Is there a gap in a qutrit chain with the moves 002 ↔ 212 and 101 ↔ 110?

Each site of an infinite chain has the states |0⟩, |1⟩, |2⟩, and H = Σhᵢ, where hᵢ acts on 3 consecutive sites as P₁ + P₂ + (1/2)P₃, with orthogonal projectors on
P₁: 3|002⟩ + 2|212⟩
P₂: |101⟩ − |110⟩
P₃: |010⟩
Bound Δ, the infimum of the positive spectrum over all finite defects and domain walls between zero-energy states.

Lower bounds on the levels εₘ are rounded down.

The moves conserve the count N(1) − N(2). Up to period 3, the repeating patterns on which no term acts are 0, 1, 2, 02, 012, 021, 022 and 112.

On 4 sites, h₁+h₂ splits the strings on which it acts into connected classes:
0002 0212 (and 7 more with this spectrum): [[9,6], [6,4]]/13, eigenvalues 0, 1
0010 (and 3 more with this spectrum): 1/2
0101 0110 (and 1 more with this spectrum): [[2,−1], [−1,1]]/2, characteristic polynomial 4x² − 6x + 1, eigenvalues (3 − √5)/4, (3 + √5)/4
1011 1101 1110: [[1,−1,0], [−1,2,−1], [0,−1,1]]/2, eigenvalues 0, 1/2, 3/2

On 5 sites, h₁+h₂+h₃ has these lowest classes:
00101 00110 (and 4 more with this spectrum): [[2,−1], [−1,1]]/2, characteristic polynomial 4x² − 6x + 1, eigenvalues (3 − √5)/4, (3 + √5)/4
01002 01212: [[31,12], [12,8]]/26, characteristic polynomial 26x² − 39x + 4, eigenvalues (39 − √1105)/52, (39 + √1105)/52
01010 01100: [[3,−1], [−1,1]]/2, characteristic polynomial 2x² − 4x + 1, eigenvalues (2 − √2)/2, (2 + √2)/2
01011 01101 01110: [[2,−1,0], [−1,2,−1], [0,−1,1]]/2, characteristic polynomial 8x³ − 20x² + 12x − 1, eigenvalues 0.0990, 0.777, 1.62
10101 10110 11001 11010 11100: [[3,−1,−1,0,0], [−1,2,0,−1,0], [−1,0,1,0,0], [0,−1,0,3,−1], [0,0,0,−1,1]]/2, characteristic polynomial (2x² − 4x + 1)(4x³ − 12x² + 8x − 1), eigenvalues 0.162, (2 − √2)/2, 0.730, (2 + √2)/2, …
10102 11002 11212: [[26,−13,0], [−13,31,12], [0,12,8]]/26, characteristic polynomial 52x³ − 130x² + 73x − 4, eigenvalues 0.0613, 0.737, 1.70
10111 11011 11101 11110: [[1,−1,0,0], [−1,2,−1,0], [0,−1,2,−1], [0,0,−1,1]]/2, characteristic polynomial x(x − 1)(2x² − 4x + 1), eigenvalues 0, (2 − √2)/2, 1, (2 + √2)/2

Lower bounds. Let εₘ be the least nonzero level of m consecutive terms with open ends. Terms more than 2 apart commute, so their products are ≥ 0, and ‖h‖ ≤ 1. Squaring the block and adding its translates, as Knabe did, then gives Δ ≥ (mεₘ − 2²)/(m − 2), which no length below makes positive. A semidefinite program also looks for a γ for which H² − γH splits into positive m-term pieces and positive distant products, so Δ ≥ γ.
m | largest matrix | εₘ ≥ | in the class of | unknowns in the program | γ | seconds
3 | 5 | 0.0613 | 10102 | 21 | fails (≈ −0.17) | 0.04
4 | 9 | 0.0568 | 101002 | 110 | fails (≈ −0.11) | 0.1
5 | 14 | 0.0405 | 0101111 | 490 | none | 0.5
6 | 28 | 0.0290 | 01011111 | – | not run | 0.3

Upper bounds. H maps a finite defect in such patterns only to other shapes and positions of it, and any positive level among these is at least Δ (z is the Bloch phase per step, tried at ±1). A search of hundreds of defects for low levels gave these examples:
- …222 1 222… and …222 00 222… form a closed class, which stays in place. On it 13H = [[4,6], [6,9]]. Here there is 1 zero mode, and the next level is 1.
- …000 1 000… cannot move. On it H = 1/2.
- …111 0 111… only hops, in steps of 1. On it 2H = 2 − z − z⁻¹. Its rank is 0 at z = 1 but 1 at z = −1. So a band rises continuously from zero, as about 0.50 times the squared change in wave number.

Hence Δ = 0, and no block of any length could give a positive bound.